Ground-state phase diagram of the Ising model on the hexagonal lattice of chains

The infinite hexagonal lattice of chains consists of the integer points (x, y, z), with metric R² = 3x² + 3xy + 3y² + 2z². Each site has a spin σ = ±1, and H = Σ J σᵢσⱼ, counting each pair once, with couplings labelled by symmetry class.

class | R² | example | pairs per site
1 | 2 | (0,0,0) to (0,0,1) | 1
2 | 3 | (0,0,0) to (1,0,0) | 3
4 | 8 | (0,0,0) to (0,0,2) | 1
5 | 9 | (0,0,0) to (1,1,0) | 3

Bound the ground-state energy per site, E₀, for all real J₁, J₂, J₄ and J₅.

With spatial averages C = ⟨σᵢσⱼ⟩, the energy per site is E = J₁C₁ + 3J₂C₂ + J₄C₄ + 3J₅C₅. An inequality that holds in every state of a small cluster can be averaged over all the cluster's symmetry images. That makes it a linear constraint on these moments in any configuration, periodic or not. Below, a, b, c, … are the values on a cluster's sites, in order, and brackets give the classes of their pairs.

On the straight row a (0,0,0), b (0,0,1), c (0,0,2) [ab, bc in class 1; ac in 4], ⟨(a−b+c)²⟩ = 3 − 4C₁ + 2C₄ ≥ 1, as the sum is odd, so L₁ = 1 − 2C₁ + C₄ ≥ 0.
On the triangle a (0,0,0), b (1,0,0), c (1,1,0) [ab, bc in 2; ac in 5], (a−b+c)² ≥ 1 gives L₂ = 1 − 2C₂ + C₅ ≥ 0.
On (2,0,0), (0,1,0), (1,2,0) [all pairs in class 5], (a+b+c)² ≥ 1 gives L₃ = 1 + 3C₅ ≥ 0.
On (0,0,0), (1,0,0), (0,1,0) [all pairs in class 2], (a+b+c)² ≥ 1 gives L₄ = 1 + 3C₂ ≥ 0.
On the sites of L₁, (a+b+c)² ≥ 1 gives L₅ = 1 + 2C₁ + C₄ ≥ 0.

These, with the obvious 1 − C₄ ≥ 0 and 1 − C₅ ≥ 0, enclose a polytope with 12 vertices. As E is linear, its least value at a vertex bounds E₀ from below.

vertex | k with Lₖ = 0 | C₁ | C₂ | C₄ | C₅ | E
I | 1, 2 | 1 | 1 | 1 | 1 | J₁ + 3J₂ + J₄ + 3J₅
II | 1, 3, 4 | 1 | −1/3 | 1 | −1/3 | J₁ − J₂ + J₄ − J₅
III | 2, 5 | −1 | 1 | 1 | 1 | 3J₂ + J₄ + 3J₅ − J₁
IV | 3, 4, 5 | −1 | −1/3 | 1 | −1/3 | J₄ − J₁ − J₂ − J₅
V | 1, 4 | 1 | −1/3 | 1 | 1 | J₁ − J₂ + J₄ + 3J₅
VI | 1, 2, 3 | 1 | 1/3 | 1 | −1/3 | J₁ + J₂ + J₄ − J₅
VII | 1, 2, 5 | 0 | 1 | −1 | 1 | 3J₂ − J₄ + 3J₅
VIII | 1, 2, 3, 5 | 0 | 1/3 | −1 | −1/3 | J₂ − J₄ − J₅
IX | 1, 3, 4, 5 | 0 | −1/3 | −1 | −1/3 | −J₂ − J₄ − J₅
X | 2, 3, 5 | −1 | 1/3 | 1 | −1/3 | J₂ + J₄ − J₁ − J₅
XI | 4, 5 | −1 | −1/3 | 1 | 1 | J₄ + 3J₅ − J₁ − J₂
XII | 1, 4, 5 | 0 | −1/3 | −1 | 1 | 3J₅ − J₂ − J₄

Periodic structures realize these:
I: σ = +1 everywhere.
II: σ = −1 only where y ≡ 0 mod 2 (2-site cell).
III: σ = −1 only where z ≡ 0 mod 2 (2-site cell).
IV: σ = −1 only where y + z ≡ 0 mod 2 (2-site cell).
V: σ = +1 only where x − y ≡ 0 mod 3 (3-site cell).
VI: σ = −1 only where y ≡ 0, 1 mod 4 (4-site cell).
VII: σ = −1 only where z ≡ 0, 1 mod 4 (4-site cell).
VIII: σ = −1 only where y − z ≡ 0, 1 mod 4 (4-site cell).
IX: σ = −1 only where 2y + z ≡ 0, 1 mod 4 (4-site cell).
X: σ = −1 only where y + 2z ≡ 0, 1 mod 4 (4-site cell).
XI: σ = −1 only where 2x − 2y + 3z ≡ 0, 1, 2 mod 6 (6-site cell).
XII: σ = −1 only where 4x − 4y + 3z ≡ 0, 1, 2, 3, 4, 5 mod 12 (12-site cell).

As all 12 are realized, the bound is always exact. A realized vertex is a ground state wherever no adjacent vertex (in brackets) is lower, for example:
X: J₂ + 2J₅ ≥ 0 (III), J₂ ≤ 0 (IV), J₁ ≥ 0 (VI), J₁ ≥ 2J₄ (VIII).
XI: J₂ ≥ 0 (III), J₅ ≤ 0 (IV), J₁ ≥ 0 (V), J₁ ≥ 2J₄ (XII).
XII: J₁ + 2J₄ ≥ 0 (V), J₂ ≥ 0 (VII), J₅ ≤ 0 (IX), 2J₄ ≥ J₁ (XI).

The last table starts from the box in which each moment has its own range, and admits the Lₖ by cluster size. It counts the region's vertices and those that a structure realizes. The searches whose results were kept took 0.5 s.

inequalities | vertices | realized | relative volume
none | 16 | 2 | 6.00
up to 3 sites | 12 | 12 | 1.00